A sum of squares for free fermions on two tetrahedra that share a corner

The c are fermion operators, and n = c†c. There are N particles. Enclose the lowest eigenvalue E₀ of
  (a) H = (c†₁c₂ + c†₁c₃ − 2c†₁c₄ + c†₂c₃ − 2c†₂c₄ − 2c†₃c₄ − 2c†₄c₅ − 2c†₄c₆ − 2c†₄c₇ + c†₅c₆ + c†₅c₇ + c†₆c₇ + h.c.); N = 2
  (b) H = n₄ − (c†₁c₂ − c†₁c₃ + c†₁c₄ + c†₂c₃ + c†₂c₄ + c†₃c₄ + c†₄c₅ + c†₄c₆ + c†₄c₇ − c†₅c₆ + c†₅c₇ + c†₆c₇ + h.c.); N = 4

Bounds are rounded outwards (lower ones down, upper ones up). Unless stated otherwise, percentages come from the rounded numbers as printed.

(a) The aim is to write the energy as a constant plus squares A†A, whose means cannot be negative. H is unchanged by complex conjugation and the site permutations (1 5 2 6 3 7) and (1 2). Average the ground state over the group that these generate, and write ≃ between operators that then have equal means. Then H ≃ 12c†₁c₂ − 24c†₁c₄. Take
  A₁ = c₃ − 6c₄ + 5c₅ + 6c₆ + 5c₇
    A₁†A₁ = n₃ + 36n₄ + 25n₅ + 36n₆ + 25n₇ − (6c†₃c₄ − 5c†₃c₅ − 6c†₃c₆ − 5c†₃c₇ + 30c†₄c₅ + 36c†₄c₆ + 30c†₄c₇ − 30c†₅c₆ − 25c†₅c₇ − 30c†₆c₇ + h.c.) ≃ 87n₁ + 36n₄ + 170c†₁c₂ − 204c†₁c₄ + 32c†₁c₅
  A₂ = 3c†₁ + 2c†₂ + 3c†₃ + 7c†₄ + c†₅ + 2c†₆ + c†₇
    A₂†A₂ = 77 − 9n₁ − 4n₂ − 9n₃ − 49n₄ − n₅ − 4n₆ − n₇ − (6c†₁c₂ + 9c†₁c₃ + 21c†₁c₄ + 3c†₁c₅ + 6c†₁c₆ + 3c†₁c₇ + 6c†₂c₃ + 14c†₂c₄ + 2c†₂c₅ + 4c†₂c₆ + 2c†₂c₇ + 21c†₃c₄ + 3c†₃c₅ + 6c†₃c₆ + 3c†₃c₇ + 7c†₄c₅ + 14c†₄c₆ + 7c†₄c₇ + 2c†₅c₆ + c†₅c₇ + 2c†₆c₇ + h.c.) ≃ 77 − 28n₁ − 49n₄ − 52c†₁c₂ − 168c†₁c₄ − 64c†₁c₅
  (Σn − 2) ≃ −2 + 6n₁ + n₄, whose mean is 0
Let W = 2A₁†A₁ + A₂†A₂ − 24(Σn − 2), and compare it with the energy term by term:
operator | coefficient in W | in 24H
c†₁c₂ | 2·170 − 52 = 288 | 288
c†₁c₄ | 2·(−204) − 168 = −576 | −576
n₁ | 2·87 − 28 − 24·6 = 2 | 0
c†₁c₅ | 2·32 − 64 = 0 | 0
n₄ | 2·36 − 49 − 24 = −1 | 0
1 | 77 − 24·(−2) = 125 | 0
So 24H ≃ W − 125 − 2n₁ + n₄. As ⟨W⟩ ≥ 0 and products of n's have means in [0, 1] and the other terms in [−½, ½], E₀ ≥ (−125 − 2)/24 = −127/24 ≥ −5.2917.

For an upper bound, fill the orthogonal orbitals (3, 2, −1, 4, 1, 0, 3) and (−1, 0, 3, 2, 1, 2, −1). Then γᵢⱼ = ⟨c†ᵢcⱼ⟩ is the sum of vᵢvⱼ/|v|² over the orbitals v, so γ₁₁ = γ₇₇ = 11/40, γ₂₂ = γ₅₆ = 1/10, γ₃₃ = 19/40, γ₄₄ = 3/5, γ₅₅ = 3/40, γ₆₆ = γ₁₄ = γ₂₄ = γ₃₄ = γ₄₅ = γ₄₆ = γ₄₇ = 1/5, γ₁₂ = 3/20, γ₁₃ = −9/40, γ₂₃ = −1/20, γ₅₇ = 1/40, γ₆₇ = −1/10. This gives 2·(3/20) + 2·(−9/40) − 24·(1/5) + 2·(−1/20) + 2·(1/10) + 2·(1/40) + 2·(−1/10) = −5 from the hopping. So ⟨H⟩ = −5.

Hence −5.2917 ≤ E₀ ≤ −5, a gap of 5.8% of the energy that the trial state gains by hopping (5). Numerically (uncertified) E₀ ≈ −5.0000, so the lower bound has all of the slack. Of the unrounded lower bound's slack in the ground state, in shares rounded to add up, the squares in turn hold 11%, 58%, and the leftover terms 31%.

(b) H is unchanged by complex conjugation and the site permutations (1 5 3 6)(2 7) and (1 3). Average the ground state over the group that these generate, and write ≃ between operators that then have equal means. Then H ≃ n₄ − 8c†₁c₂ + 4c†₁c₃ − 8c†₁c₄ − 4c†₂c₄. Take
  A₁ = 2c₁ + 3c₂ + c₃ − 8c₄ + 8c₅ + 7c₆ − 2c₇
    A₁†A₁ = 4n₁ + 9n₂ + n₃ + 64n₄ + 64n₅ + 49n₆ + 4n₇ + (6c†₁c₂ + 2c†₁c₃ − 16c†₁c₄ + 16c†₁c₅ + 14c†₁c₆ − 4c†₁c₇ + 3c†₂c₃ − 24c†₂c₄ + 24c†₂c₅ + 21c†₂c₆ − 6c†₂c₇ − 8c†₃c₄ + 8c†₃c₅ + 7c†₃c₆ − 2c†₃c₇ − 64c†₄c₅ − 56c†₄c₆ + 16c†₄c₇ + 56c†₅c₆ − 16c†₅c₇ − 14c†₆c₇ + h.c.) ≃ 118n₁ + 13n₂ + 64n₄ − 42c†₁c₂ + 116c†₁c₃ − 288c†₁c₄ + 90c†₁c₅ + 78c†₁c₇ − 16c†₂c₄ − 12c†₂c₇
  A₂ = 10c†₁ + 7c†₂ − 2c†₃ + 4c†₄ + c†₅
    A₂†A₂ = 170 − 100n₁ − 49n₂ − 4n₃ − 16n₄ − n₅ − (70c†₁c₂ − 20c†₁c₃ + 40c†₁c₄ + 10c†₁c₅ − 14c†₂c₃ + 28c†₂c₄ + 7c†₂c₅ − 8c†₃c₄ − 2c†₃c₅ + 4c†₄c₅ + h.c.) ≃ 170 − 105n₁ − 49n₂ − 16n₄ − 112c†₁c₂ + 40c†₁c₃ − 72c†₁c₄ − 16c†₁c₅ − 14c†₁c₇ − 56c†₂c₄
  (Σn − 4) ≃ −4 + 4n₁ + 2n₂ + n₄, whose mean is 0
Let W = A₁†A₁ + 6A₂†A₂ + 128(Σn − 4):
operator | in W | in 90H
c†₁c₂ | −42 + 6·(−112) = −714 | −720
c†₁c₃ | 116 + 6·40 = 356 | 360
c†₁c₄ | −288 + 6·(−72) = −720 | −720
c†₂c₄ | −16 + 6·(−56) = −352 | −360
n₄ | 64 + 6·(−16) + 128 = 96 | 90
n₁ | 118 + 6·(−105) + 128·4 = 0 | 0
c†₁c₅ | 90 + 6·(−16) = −6 | 0
c†₁c₇ | 78 + 6·(−14) = −6 | 0
n₂ | 13 + 6·(−49) + 128·2 = −25 | 0
c†₂c₇ | −12 | 0
1 | 6·170 + 128·(−4) = 508 | 0
So 90H ≃ W − 508 + 25n₂ − 6n₄ − 6c†₁c₂ + 4c†₁c₃ + 6c†₁c₅ + 6c†₁c₇ − 8c†₂c₄ + 12c†₂c₇. Thus E₀ ≥ (−508 − 6 − 3 − 2 − 3 − 3 − 4 − 6)/90 = −107/18 ≥ −5.9445.

For an upper bound, take the product (unnormalized; a ket lists its sites' occupations, and its own creation operators stand in the order of those sites):
  |110⟩ + |101⟩ + |011⟩ on sites 1, 2 and 3, with ⟨c†₁c₂⟩ = ⟨c†₂c₃⟩ = 1/3, ⟨c†₁c₃⟩ = −1/3
  3|1100⟩ − 3|1010⟩ − 5|0110⟩ − 4|0101⟩ + 4|0011⟩ on sites 4, 5, 6 and 7, with ⟨c†₄c₅⟩ = ⟨c†₄c₆⟩ = 1/5, ⟨c†₄c₇⟩ = 8/25, ⟨c†₅c₆⟩ = −1/3, ⟨c†₅c₇⟩ = ⟨c†₆c₇⟩ = 4/15, ⟨n₄⟩ = 6/25
The blocks are created one after another. Between two of them, hopping has mean 0, and densities are independent. This gives −4·(1/3) + 4·(−1/3) − 4·(1/5) − 2·(8/25) − 4·(4/15) = −388/75 from the hopping and 6/25 from the site terms. So ⟨H⟩ = −74/15 ≤ −4.9333.

Hence −5.9445 ≤ E₀ ≤ −4.9333, a gap of 20% of the energy that the trial state gains by hopping (5.173). Numerically E₀ ≈ −5.5616, so the upper bound has 62% of the slack. The squares hold 7%, 3%, and the leftover terms 90%.